Density-matrix bounds for triplet nitroxyl (HNO) as the N–O bond stretches, (8e, 7o)

The model geometry, chosen for the triplet, is Cs, with these bond lengths in Å: N–O 1.21; N–H 1.03. Angle: H–N–O 120°. From there N–O is set to r = 1, 1.21, 1.5, 1.8, 2.1, 2.4 and 3 Å, the pieces moving rigidly. At each point H is the Coulomb Hamiltonian of 8 electrons in the 7 natural orbitals of a ³A″ CASSCF/cc-pVDZ solution, with 4 inner orbitals (3 a′, 1 a″) kept full. This finite model is defined by its integrals in double precision, and its lower bounds say nothing about the continuum.

Orbitals at 1.21 Å (Cs labels; main atomic weights):
1 (a′): σ(N–O, N–H); N 2s 63%, O 2p 18%
2 (a′): in-plane π(N–O); N 2p 53%, O 2p 36%
3 (a′): σ(N–O); O 2p 45%, N 2p 43%
4 (a′): in-plane π*(N–O); O 2p 58%, N 2p 26%
5 (a″): π*(N–O); N 2p 74%, O 2p 25%
6 (a′): σ*(N–O); N 2p 32%, O 2p 31%, N 2s 19%
7 (a′): σ*(N–H); H 1s 51%, N 2p 34%

E(r) is H's lowest triplet eigenvalue, in millihartree (mEh) from −129.785 hartree. The correlation energy will mean its depth below Φ, the high-spin determinant of these orbitals with most weight in that state. How do the lower bounds hold up along this path, and what do they prove about its shape?

Energy bounds are rounded outwards (lower ones down, upper ones up). The gaps and percentages that follow come from the printed numbers.

⟨H⟩ is linear in the one- and two-electron density matrices (the moments), so its minimum under conditions that every state obeys is a lower bound, here certified in interval arithmetic. The minimizing moments are called the optimum. With annihilators a, occupations n = a†a and their total N, ⟨B†B⟩ ≥ 0 for any linear combination B of monomials aa (D), a†a† (Q) or a†a (G). For aaa (T1) or a†aa (T2), the three-electron terms cancel in ⟨B†B + BB†⟩ ≥ 0. With S_z = S = 1, the sum rules are ⟨X(N↑ − 5)⟩ = ⟨X(N↓ − 3)⟩ = ⟨XS₊⟩ = 0 for X = 1 or a†a.

Full CI gives the trial state Ψ (³A″), which is numerically exact, so the gaps below are the lower bounds' own slack.
r | natural occupations | weight of Φ | correlation energy | E ≤
1 Å | 1.99 1.99 1.98 1.00 1.00 0.02 0.01 | 0.98 | 52.7 | 52.312
1.21 Å | 1.99 1.98 1.97 1.01 1.00 0.03 0.02 | 0.97 | 68.3 | −68.586
1.5 Å | 1.99 1.97 1.93 1.01 1.00 0.08 0.02 | 0.94 | 85.3 | −36.202
1.8 Å | 1.99 1.97 1.77 1.01 1.00 0.23 0.03 | 0.84 | 115 | 3.356
2.1 Å | 2.00 1.97 1.43 1.00 1.00 0.57 0.03 | 0.59 | 176 | 14.879
2.4 Å | 2.00 1.98 1.21 1.00 1.00 0.79 0.03 | 0.40 | 239 | 13.375
3 Å | 2.00 1.98 1.06 1.00 1.00 0.94 0.03 | 0.28 | 316 | 11.637
At 2.1 Å, 2.4 Å and 3 Å, Φ is a poor reference. It may lie well above the Hartree–Fock determinant, which would make the relative gaps there look smaller.

Lower bounds, with each gap as a share of the correlation energy:
r | DQ | DQG | DQG+T1 | DQG+T1+T2
1 Å | −68.2 (229%) | 48.76 (6.7%) | 51.423 (1.7%) | 52.258 (0.10%)
1.21 Å | −244.1 (257%) | −74.35 (8.4%) | −70.401 (2.7%) | −68.746 (0.23%)
1.5 Å | −365 (385%) | −45.00 (10%) | −39.35 (3.7%) | −36.449 (0.29%)
1.8 Å | −525 (459%) | −5.40 (7.6%) | 0.09 (2.8%) | 3.113 (0.21%)
2.1 Å | −615 (358%) | 7.70 (4.1%) | 12.42 (1.4%) | 14.693 (0.11%)
2.4 Å | −676 (288%) | 7.59 (2.4%) | 11.768 (0.67%) | 13.282 (0.039%)
3 Å | −759 (244%) | 7.00 (1.5%) | 10.695 (0.30%) | 11.611 (0.0082%)
mean seconds | 0.8 | 1.4 | 2.4 | 17

Next is the DQG optimum, uncertified. An eigenvalue is the least value of a condition's mean square over B with coefficients of norm 1 (– if above −10⁻⁵).
r | DQG gap | largest difference from Ψ's occupations | T1 eigenvalue | T2 eigenvalue | gap closed by T1
1 Å | 3.552 | 0.0022 | −0.0025 | −0.0034 | 75%
1.21 Å | 5.764 | 0.0036 | −0.0039 | −0.0056 | 69%
1.5 Å | 8.798 | 0.012 | −0.0070 | −0.0092 | 64%
1.8 Å | 8.756 | 0.010 | −0.0083 | −0.010 | 63%
2.1 Å | 7.179 | 0.010 | −0.0086 | −0.010 | 66%
2.4 Å | 5.785 | 0.015 | −0.0082 | −0.010 | 72%
3 Å | 4.637 | 0.011 | −0.0077 | −0.0096 | 80%

At 1.21 Å, Ψ has the leading weights |2221100⟩ 0.966, |2112110⟩ 0.0078, |2201120⟩ 0.0039 (digits are occupations of that point's natural orbitals, in order). The DQG optimum violates T1, for example on orbitals 1 [σ(N–O, N–H)], 2 [in-plane π(N–O)], 3 [σ(N–O)] and 6 [σ*(N–O)]. Take B₁ = a₆↓a₃↓a₁↓ and B₂ = a₆↓a₃↓a₂↓ (braces are anticommutators).
rounded mean of | Ψ | DQG
{B₁†, B₁} = n₁↓n₃↓n₆↓ + (1−n₁↓)(1−n₃↓)(1−n₆↓) = 1 − n₁↓ − n₃↓ − n₆↓ + n₁↓n₃↓ + n₁↓n₆↓ + n₃↓n₆↓ | 0.0019 | 0.0015
{B₂†, B₂} = n₂↓n₃↓n₆↓ + (1−n₂↓)(1−n₃↓)(1−n₆↓) | 0.0013 | 0.0012
{B₁†, B₂} = [n₃↓n₆↓ − (1−n₃↓)(1−n₆↓)]a†₁↓a₂↓ = −(1 − n₃↓ − n₆↓)a†₁↓a₂↓ | −0.0012 | −0.0020
In the last column the cross term's size exceeds the Cauchy–Schwarz limit √(0.0015×0.0012) = 0.0013. For B = B₁ + B₂, ⟨B†B + BB†⟩ = 0.0015 + 0.0012 − 2×0.0020 = −0.0013, against 0.0008 in Ψ. Alone, this 2×2 block gives E ≥ −74.33, closing 0.3% of the gap.

That optimum also violates T2, for example on orbitals 3 [σ(N–O)] and 5 [π*(N–O)]. For B = a†₃↑a₅↓a₅↑, {B†, B} = (1−n₃↑)n₅↑n₅↓ + n₃↑(1−n₅↑)(1−n₅↓) = n₃↑ − n₃↑n₅↑ − n₃↑n₅↓ + n₅↑n₅↓ has the rounded mean 0.0000 in Ψ, but −0.0005 in that optimum. Alone, this inequality gains next to nothing.

At 1.5 Å, where the DQG gap is largest in mEh, Ψ has the leading weights |2221100⟩ 0.939, |2201120⟩ 0.024, |2112110⟩ 0.0086. The DQG optimum violates T1, for example on orbitals 3 [σ(N–O)], 4 [in-plane π*(N–O)] and 6 [σ*(N–O)]. Take B₁ = a₆↓a₆↑a₄↓ and B₂ = a₄↓a₃↓a₃↑.
rounded mean of | Ψ | DQG
{B₁†, B₁} = n₄↓n₆↑n₆↓ + (1−n₄↓)(1−n₆↑)(1−n₆↓) = 1 − n₄↓ − n₆↑ − n₆↓ + n₄↓n₆↑ + n₄↓n₆↓ + n₆↑n₆↓ | 0.9503 | 0.9402
{B₂†, B₂} = n₃↑n₃↓n₄↓ + (1−n₃↑)(1−n₃↓)(1−n₄↓) | 0.0256 | 0.0243
{B₁†, B₂} = [n₄↓ + (1−n₄↓)]a†₆↑a†₆↓a₃↓a₃↑ = a†₆↑a†₆↓a₃↓a₃↑ | −0.1523 | −0.1567
In the last column the cross term's size exceeds the Cauchy–Schwarz limit √(0.9402×0.0243) = 0.1512. For B = B₁ + 6B₂, ⟨B†B + BB†⟩ = 0.9402 + 36×0.0243 − 12×0.1567 = −0.0654, against 0.0443 in Ψ. Alone, this 2×2 block gives E ≥ −44.96, closing 0.5% of the gap.

That optimum also violates T2, for example on orbitals 2 [σ(N–H)], 4 [in-plane π*(N–O)] and 7 [σ*(N–H)]. Take B₁ = a†₄↓a₇↑a₄↑ and B₂ = a†₄↓a₇↑a₂↑.
rounded mean of | Ψ | DQG
{B₁†, B₁} = n₄↑(1−n₄↓)n₇↑ + (1−n₄↑)n₄↓(1−n₇↑) = n₄↓ − n₄↑n₄↓ + n₄↑n₇↑ − n₄↓n₇↑ | 0.0128 | 0.0090
{B₂†, B₂} = n₂↑(1−n₄↓)n₇↑ + (1−n₂↑)n₄↓(1−n₇↑) | 0.0040 | −0.0001
{B₁†, B₂} = [(1−n₄↓)n₇↑ − n₄↓(1−n₇↑)]a†₄↑a₂↑ = −(n₄↓ − n₇↑)a†₄↑a₂↑ | −0.0028 | −0.0034
The last column's −0.0001 for B₂ is already impossible, and the cross term makes it worse. For B = B₁ + 2B₂, ⟨B†B + BB†⟩ = 0.0090 − 4×0.0001 − 4×0.0034 = −0.0050, against 0.0176 in Ψ. Alone, this 2×2 block gives E ≥ −44.97, closing 0.3% of the gap.

At 3 Å, Ψ has the leading weights |2211110⟩ 0.480, |2221100⟩ 0.283, |2201120⟩ 0.220. The DQG optimum violates T1, for example on orbitals 2 [σ(N–H)], 3 [σ(N–O)], 6 [σ*(N–O)] and 7 [σ*(N–H)]. Take B₁ = a₇↓a₃↓a₂↑ and B₂ = a₇↓a₆↑a₂↓.
rounded mean of | Ψ | DQG
{B₁†, B₁} = n₂↑n₃↓n₇↓ + (1−n₂↑)(1−n₃↓)(1−n₇↓) = 1 − n₂↑ − n₃↓ − n₇↓ + n₂↑n₃↓ + n₂↑n₇↓ + n₃↓n₇↓ | 0.0007 | 0.0015
{B₂†, B₂} = n₂↓n₆↑n₇↓ + (1−n₂↓)(1−n₆↑)(1−n₇↓) | 0.0029 | 0.0001
{B₁†, B₂} = [n₇↓ + (1−n₇↓)]a†₂↑a†₃↓a₆↑a₂↓ = a†₂↑a†₃↓a₆↑a₂↓ | 0.0000 | −0.0035
In the last column the cross term's size exceeds the Cauchy–Schwarz limit √(0.0015×0.0001) = 0.0004. For B = B₁ + B₂, ⟨B†B + BB†⟩ = 0.0015 + 0.0001 − 2×0.0035 = −0.0054, against 0.0036 in Ψ. Alone, this 2×2 block gives E ≥ 7.05, closing 1.1% of the gap.

One point's lower bound and another's upper bound enclose E(3 Å) − E(1.21 Å), which the trial energies put at 80.223.
conditions | at least | at most | width over that
DQG | 7.00 − (−68.586) = 75.586 | 11.637 − (−74.35) = 85.987 | 13%
DQG+T1 | 10.695 − (−68.586) = 79.281 | 11.637 − (−70.401) = 82.038 | 3.4%
DQG+T1+T2 | 11.611 − (−68.586) = 80.197 | 11.637 − (−68.746) = 80.383 | 0.23%
DQG proves that 1.21 Å is the lowest of these points in this orbital space, whereas DQ cannot rule out 1.5 Å, 1.8 Å, 2.1 Å, 2.4 Å or 3 Å.